The saturation field of the Hubbard model on the square lattice

Spin-½ electrons move on an infinite two-dimensional lattice. The bond vectors, in the lattice basis, are (1,0), (0,1). Each site has four bonds.

  H = −Σ_bonds t T_ij + Σ_sites (U/2) q_i²,

with T_ij = Σ_σ (c†_iσ c_jσ + h.c.) and q_i = n_i − 1. Here t = 1 and U = 2. There is n = 1 electron per site. A field adds −ω times the total Sᶻ. What is the least ω = ω_c at which the state with all spins up is a ground state?

Bounds are rounded outwards (lower ones down, upper ones up), and Lanczos's values of Δ up. Percentages come from the printed bounds.

A lower bound on ω_c. The polarized state cannot hop, and is an eigenstate of H with energy 0 per site. If one flipped spin changes H by Δ, a dilute gas of them wins for ω < −Δ. Apply S⁻_i, summed over the cells R with phase exp(ik·R) at k = (π, π). Lanczos's recursion from this state has the diagonal elements 0, 2, 2, 2, 2 and squared couplings 16, 20, 15.2, 1636/95. Two vectors give Δ = 1 − √(1 + 16) ≤ −3.1231, and further ones −4.5589, −5.1263 and −5.4312.
A larger basis has every configuration, up to translation, that H reaches in a few steps from a flip within one site. With 145 of them, the lowest Δ is about 0.000 at k = (0, 0), −1.464 at (0, π/2), −2.472 at (0, π), −2.043 at (π/3, π/3), −4.807 at (2π/3, 2π/3), −4.714 at (π, π/2) and −5.839 at (π, π). At k = (π, π) the proved bounds are:
steps | configurations | ω_c is at least
1 | 5 | 3.1231
2 | 13 | 4.5589
3 | 25 | 5.1639
4 | 41 | 5.4617
6 | 85 | 5.7282
9 | 181 | 5.8707
12 | 313 | 5.9259
The flip can also fall apart. A hole at k = (π, π) changes H by at most −3.0000, and a distant down electron at k = (0, 0) by at most −3.0000, so ω_c ≥ 6, which is better.

An upper bound. Spread the terms of one cell of H − ωSᶻ over equivalent places in a cluster operator h. The whole is then a positive sum of symmetric copies of h, so if all spins up is lowest in each, it is an exact ground state. The table has the least ω for which this was proved, with each type of term's total shared equally and with the shares optimized. Sites are named by position, so 10 is the site at (1,0).
row | sites | bonds | equal weights | optimized | excess over 6 | seconds
(a) | 00 01 | 1 | 7.063 | 7.063 | 18% | <0.1
(b) | 00 01 10 | 2 | 7.315 | 6.745 | 12% | <0.1
(c) | 00 01 10 11 | 4 | 6.586 | 6.586 | 9.8% | <0.1
(d) | 00 01 02 11 | 3 | 7.980 | 6.577 | 9.6% | <0.1
(e) | 00 01 02 10 11 | 5 | 7.086 | 6.479 | 8.0% | 0.3
(f) | 01 10 11 12 21 | 4 | 8.695 | 6.473 | 7.9% | 0.1
(g) | 00 01 02 10 11 12 | 7 | 6.734 | 6.409 | 6.8% | 0.6
(h) | 01 02 10 11 12 21 | 6 | 7.681 | 6.405 | 6.8% | 0.8
(i) | 00 01 02 10 11 12 21 | 8 | 7.282 | 6.355 | 5.9% | 2

Row (a), with sites numbered from 1 as listed, has bonds 12. At ω = 7.07, take
  h = −2 T_12 + (q_1² + q_2²)/2 − 7.07(Sᶻ_1 + Sᶻ_2)/2.
All spins up has −3.535. With Sᶻ lower by ½, 1, 3/2, … the lowest levels exceed that by about 0.27, 0.004, 3.80, 7.07. So ω_c ≤ 7.07. The table's 7.063 has a separate certificate, not shown, with less rounded coefficients.

Row (b) has bonds 12 13. At ω = 6.75, take
  h = −2(T_12 + T_13)/2 + 0.686 q_1² + 0.314(q_2² + q_3²)/2 − 3.374 Sᶻ_1 − 3.376(Sᶻ_2 + Sᶻ_3)/2.
All spins up has −3.375. The levels exceed that by about 0.12, 0.002, 0.90, 1.64, 4.48, 6.75. So ω_c ≤ 6.75. The table's 6.745 has a separate certificate.

Row (e) has bonds 12 14 23 25 45. At ω = 6.48, take
  h = −1.311(T_12 + T_25)/2 − 0.082(T_14 + T_45)/2 − 0.607 T_23 + 0.325(q_1² + q_5²)/2 + 0.59 q_2² + 0.132 q_3² − 0.047 q_4² − 2.257(Sᶻ_1 + Sᶻ_5)/2 − 3.106 Sᶻ_2 − 0.983 Sᶻ_3 − 0.134 Sᶻ_4.
All spins up has −3.24. The levels exceed that by about 0.0005, 0.0003, 0.05, 0.17, 0.75, 1.18, 1.80, 2.24, 4.66, 6.48. So ω_c ≤ 6.48. The table's 6.479 has a separate certificate.

Row (g) has bonds 12 14 23 25 36 45 56. At ω = 6.41, take
  h = −1.219(T_12 + T_23 + T_45 + T_56)/4 − 0.163(T_14 + T_36)/2 − 0.618 T_25 + 0.306(q_1² + q_3² + q_4² + q_6²)/4 + 0.694(q_2² + q_5²)/2 − 2.472(Sᶻ_1 + Sᶻ_3 + Sᶻ_4 + Sᶻ_6)/4 − 3.938(Sᶻ_2 + Sᶻ_5)/2.
All spins up has −3.205. The levels exceed that by about 0.03, 0.0002, 0.28, 0.49, 0.79, 1.04, 1.41, 1.74, 2.58, 3.25, 4.99, 6.41. So ω_c ≤ 6.41. The table's 6.409 has a separate certificate.

Row (i) is best, and equal weights reach only 6.586. Result: 6 ≤ ω_c ≤ 6.355. So no larger complex can lie more than 0.355 per flip below the best of the trial states. The upper bound comes from row (i), by a separate certificate that is not shown.